Error bounds on the valence s population of Mg in HMgF

HMgF is linear, in the order H–Mg–F along z. It has Mg–H = 1.68 Å and Mg–F = 1.76 Å. Ĥ is the Coulomb Hamiltonian of 10 electrons (12 more are frozen) in 9 orbitals: 5σ² 6σ² 2π⁴ 7σ² of Hartree–Fock (RHF) in cc-pVDZ, and the 4 virtual combinations closest to the ANO-RCC-MB space. Its rounded integrals define a finite-basis problem, not the continuum one. Energies are in mEh, with totals counted from E(RHF) = −299.679 Eh. The Fock levels are 5σ −1451 (92% on F), 6σ −568 (96% on F), 2π −542 (98% on F), 7σ −412 (59% on H), 3π 94 (98% on Mg), 8σ 142 (81% on Mg) and 9σ 419 (68% on Mg). Percentages are uncertified weights of orbitals on atoms and, below, of vectors in excitations i → a of the RHF determinant (only the largest are listed).

ψ is the lowest of 1436 ¹A₁ states (in C₂v), and A is the valence s population of Mg, the number of electrons in that atomic orbital. Operators are projected on these states. Atomic orbitals are the valence ANO-RCC-MB functions, projected on the active orbitals and Löwdin-orthogonalized. Enclose ⟨A⟩ in ψ from the means E, a and standard deviations σ, Δ of Ĥ, A in trial states φ: the normalized Møller–Plesset wavefunctions through a given order. A sharp floor under the second level may be used. Bounds are rounded outwards. Widths are taken from the printed bounds; other table entries, intermediate steps and diagnostics use unrounded values.

As an exception, ratios quoted in the text come from the printed numbers. Bounds on sin θ and the margin after ± are rounded up, and the worst-case cos θ down.

The one-electron matrix of A has the rounded eigenvalues 0 (×8), 1. Filling the unrounded ones from either end with 5 pairs gives A₋ = 0 ≤ A ≤ A₊ = 2. Shell by shell, RHF gives 2×0.0248 (5σ) + 2×0.0302 (6σ) + 2×0.2198 (7σ) ≈ 0.550. The determinant's Δ² = 2×0.392² (7σ → 8σ) + 2×0.145² (6σ → 8σ) + 2×0.132² (5σ → 8σ) + 2×0.0763² (7σ → 9σ) + … ≈ 0.631², and its σ² = 157² is 21% 7σ² → 8σ 9σ, 18% 7σ² → 9σ² and 8.9% 2π² → 3π². The second ¹A₁ level (76% 7σ → 8σ), rounded down, is β = 310. A verified Cholesky factorization of Ĥ − β plus a rank-one term proves that only ψ lies below it (this step needs the whole matrix, and is not timed below).

Write ψ = φ cos θ + χ sin θ, with χ ⊥ φ. Any admixture of levels above β adds to the spread of φ's energy, so (Temple, Eckart) tan θ ≤ σ/(β − E), which for order 1 is 66.65/(310 + 18.7): at worst, sin θ = 0.199 and cos θ = 0.9799. If B ⪰ 0 has mean b in φ, Cauchy–Schwarz gives ⟨B⟩ ≥ ⟨ψ|B|φ⟩²/b ≥ (b cos θ − Δ sin θ)²/b for a positive bracket (Weinhold). Here a = 0.554 and Δ = 0.6032. For B = A the bracket is 0.554×0.9799 − 0.6032×0.199 = 0.423, so ⟨A⟩ ≥ 0.423²/0.554 ≈ 0.32. For B = 2 − A the bracket is 1.446×0.9799 − 0.6032×0.199 = 1.297, so ⟨A⟩ ≤ 2 − 1.297²/1.446 ≈ 0.84. Without Δ, the bound a ± (A₊ − A₋) sin θ = 0.554 ± 0.398 is 1.5 times as wide.

The same steps for each trial state, with the milliseconds taken to find it, give:
φ | dimension | ms | E | σ | a | Δ | sin θ ≤ | lower | upper
RHF | 1 | <0.1 | 0.0 | 157 | 0.550 | 0.631 | 0.452 | 0.07 | 1.30
order 1 | 78 | 2 | −18.7 | 66.6 | 0.554 | 0.603 | 0.199 | 0.32 | 0.84
order 2 | 751 | 4 | −21.6 | 46.8 | 0.572 | 0.598 | 0.140 | 0.40 | 0.77
order 3 | 1380 | 5 | −22.1 | 50.1 | 0.583 | 0.596 | 0.150 | 0.40 | 0.79
order 4 | 1436 | 7 | −21.9 | 67.3 | 0.589 | 0.595 | 0.199 | 0.35 | 0.87
order 6 | 1436 | 13 | −19.5 | 160 | 0.594 | 0.595 | 0.437 | 0.12 | 1.29
order 8 | 1436 | 16 | 0.7 | 467 | 0.598 | 0.597 | 0.834 | A₋ | 1.95

Order 3 has a lower energy than order 2 but a weaker bound on θ. Every interval contains the RHF value, 0.5495, so the direction of the correlation shift is not decided. The width at order 2 is 8.1 times 0.0456, the distance from RHF's 0.5495 to the uncertified true 0.5951.

Diagonalization (uncertified) gives E₀ = −22.71 and ⟨A⟩ = 0.5951, and locates the slack. For some of the trial states, the table compares the bound on sin θ that an exact E₀ would allow with the true value, and then shows what the error χ is made of and how much it changes ⟨A⟩:
φ | E − E₀ | Eckart's √((E − E₀)/(β − E₀)) | true sin θ | χ | cosine of χ and (A − a)φ | linear term, sin 2θ ⟨χ, Aφ⟩ | ⟨A⟩ − a
order 1 | 4.0 | 0.11 | 0.077 | 57% doubles | 0.42 | 0.039 | 0.041
order 2 | 1.1 | 0.058 | 0.037 | 63% doubles | 0.50 | 0.022 | 0.023
order 3 | 0.63 | 0.044 | 0.022 | 37% singles | 0.47 | 0.012 | 0.012
order 4 | 0.77 | 0.049 | 0.015 | 39% doubles | 0.34 | 0.0061 | 0.0062
order 6 | 3.2 | 0.099 | 0.022 | 38% quadruples | 0.032 | 0.00084 | 0.0012

At order 2, the bound on sin θ is 3.8 times the truth: it allows for an error only 333 above E₀, while the root-mean-square excitation is 1250.

With order 2's sin θ ≤ 0.140, other observables are bounded too:
observable | range | RHF | a | Δ | lower | upper
quadrupole moment Θ_zz, ½Σq(3z² − r²) over all charges q, about the centre of nuclear charge (in ea₀²) | [−32.8, 51.6] | −10.7 | −10.2 | 9.41 | −13.2 | −6.3
occupation of 3π, the number of electrons in that shell | [0, 4] | 0 | 0.01 | 0.0996 | A₋ | 0.12

Varying Mg–F, with new orbitals, order 2 gives:
Mg–F | β − E | σ | sin θ ≤ | range | a | Δ | lower | upper
1.50 Å | 342 | 39.3 | 0.115 | [0, 2] | 0.55 | 0.592 | 0.41 | 0.70
1.76 Å | 332 | 46.8 | 0.140 | [0, 2] | 0.57 | 0.598 | 0.40 | 0.77
2.10 Å | 282 | 56.2 | 0.196 | [0, 2] | 0.61 | 0.605 | 0.37 | 0.89
2.40 Å | 224 | 63.5 | 0.273 | [0, 2] | 0.64 | 0.610 | 0.31 | 1.04
2.80 Å | 156 | 72.5 | 0.422 | [0, 2] | 0.68 | 0.616 | 0.18 | 1.34